A one-dimensional cluster A₂BC with contact forces

The real line holds two bosons A of mass 2, one particle B of mass 5 and a fixed centre C. H = Σpᵢ²/2mᵢ + Σgᵢⱼδ(xᵢ − xⱼ) over six pairs (ħ = 1), where g(AA) = −1, g(AB) = −1, g(AC) = −3 and g(BC) = −2. Is A₂BC stable, and where is the bottom E of its spectrum?

Decimal bounds, including those on the margin of stability, are rounded outwards (lower ones down, upper ones up). Percentages come from the printed bounds.

A pair of reduced mass μ has the cusp exp(−κ|x|), with κ = −μg: κ(AA) = 1 × 1 = 1, κ(AB) = 1 × 10/7 = 10/7, κ(AC) = 3 × 2 = 6 and κ(BC) = 2 × 5 = 10. So A₂ is bound at −½ × 1 × 1 = −1/2, AB is bound at −½ × 10/7 × 1 = −5/7, AC is bound at −½ × 6 × 3 = −9 and BC is bound at −½ × 10 × 2 = −10.

Share each particle's kinetic energy equally among its attractive pairs (three for A, three for B), which then have reduced masses μ(AA) = 3, μ(AB) = 30/7, μ(AC) = 6 and μ(BC) = 15. That gives E ≥ −Σμg²/2 = −1257/14 ≥ −89.7858.

Barta: E is at least the least Hψ/ψ of any positive ψ. The product ψ of the six cusps cancels every δ, and decays in each gap at the rate a = Σκ of the pairs spanning it. With vᵢ = −∂ᵢ ln ψ/mᵢ, the six orderings up to reflection have
ordering | a | v | Hψ/ψ = −Σ½mv² | probability
AABC | 59/7, 104/7, 22 | −59/14, −45/14, −10/7, 0 | −3481/196 − 2025/196 − 250/49 = −3253/98 | 0.1328
AACB | 59/7, 104/7, 90/7 | −59/14, −45/14, 0, 18/7 | −3481/196 − 2025/196 − 810/49 = −4373/98 | 0.2272
ABAC | 59/7, 129/7, 22 | −59/14, −2, −25/14, 0 | −3481/196 − 10 − 625/196 = −3033/98 | 0.1071
ABCA | 59/7, 129/7, 59/7 | −59/14, −2, 0, 59/14 | −3481/196 − 10 − 3481/196 = −4461/98 | 0.2795
ACAB | 59/7, 129/7, 90/7 | −59/14, 0, 39/14, 18/7 | −3481/196 − 1521/196 − 810/49 = −4121/98 | 0.1832
BAAC | 90/7, 129/7, 22 | −18/7, −39/14, −25/14, 0 | −810/49 − 1521/196 − 625/196 = −2693/98 | 0.0702
The least value, in ABCA, proves E ≥ −4461/98 ≥ −45.5205. The probabilities go as 1/Πa, and averaging with their unrounded values gives E ≤ −40.2171.

The v need not be a gradient. Squaring ∂ᵢ + mᵢvᵢ proves E ≥ −max Σ½mv² whenever the separation speeds of two neighbours, before and after their exchange, add up to at least −2g: 2 for AA, 2 for AB, 6 for AC and 4 for BC. The centre C keeps v = 0. The optimum rounds to this, with v reversed and negated in mirror images.
ordering | v | Σ½mv²
AABC | −4.56, −3.56, −1.68, 0 | 40.5232
AACB | −4.15, −3.15, 0, 2.32 | 40.601
ABAC | −4.56, −2.42, −2.3, 0 | 40.7246
ABCA | −4.11, −2, 0, 3.7 | 40.5821
ACAB | −3.72, 0, 2.85, 2.74 | 40.7299
BAAC | −3.14, −3.28, −2.28, 0 | 40.6058
In ABCA, for instance, AB has 2.11 − 0.11 = 2 with BACA, BC has 2 + 2 = 4 with ACBA and CA has 3.7 + 2.3 = 6 with ABAC. Hence E ≥ −40.7299.

For an upper bound, let the rate in a gap depend freely on the two groups that it separates: a = 8.1 for A–ABC, 12.9 for B–A₂C, 23.3 for C–A₂B, 14.7 for A₂–BC and 18.7 for AB–AC.
ordering | probability | v | Σ½mv² | contacts Σga
AABC | 0.1288 | −4.05, −3.3, −1.72, 0 | 34.69 | −8.1 − 14.7 − 46.6 = −69.4
AACB | 0.2325 | −4.05, −3.3, 0, 2.58 | 43.93 | −8.1 − 44.1 − 25.8 = −78
ABAC | 0.1012 | −4.05, −2.12, −2.3, 0 | 32.93 | −8.1 − 18.7 − 69.9 = −96.7
ABCA | 0.2911 | −4.05, −2.12, 0, 4.05 | 44.04 | −8.1 − 37.4 − 24.3 = −69.8
ACAB | 0.1828 | −4.05, 0, 2.9, 2.58 | 41.45 | −24.3 − 56.1 − 12.9 = −93.3
BAAC | 0.0636 | −2.58, −2.9, −2.3, 0 | 30.34 | −12.9 − 18.7 − 69.9 = −101.5
The unrounded entries give E ≤ −40.3449, and sums of 3, 8 and 24 such functions, with identical particles told apart and then symmetrized, give −40.3685, −40.4351 and −40.4612 (1.2 s).

Against E ≤ −40.4612, relative gaps are 122% for shared kinetic energy, 13% for Barta and 0.40% for the unrounded v, whose bound is −40.6214 (20 ms). Uncertified, the optimum's multipliers (and the trial state) give probability 0.310 (0.298) to ABCA, 0.247 (0.239) to AACB and 0.186 (0.186) to ACAB, the trial state's three likeliest orderings, while ⟨δ⟩ is 4.26 (4.18) for AA, 5.25 (5.15) for AB, 7.29 (7.27) for AC and 11.37 (11.44) for BC.

The same bound on the fragments gives thresholds of at least −23.3009 for A + ABC, at least −21.3758 for B + A₂C, −21/2 for A₂ + BC, −68/7 for AB + AC and at least −2.5728 for C + A₂B. So A₂BC is stable, by at least 17.1603, or about 42% of |E|.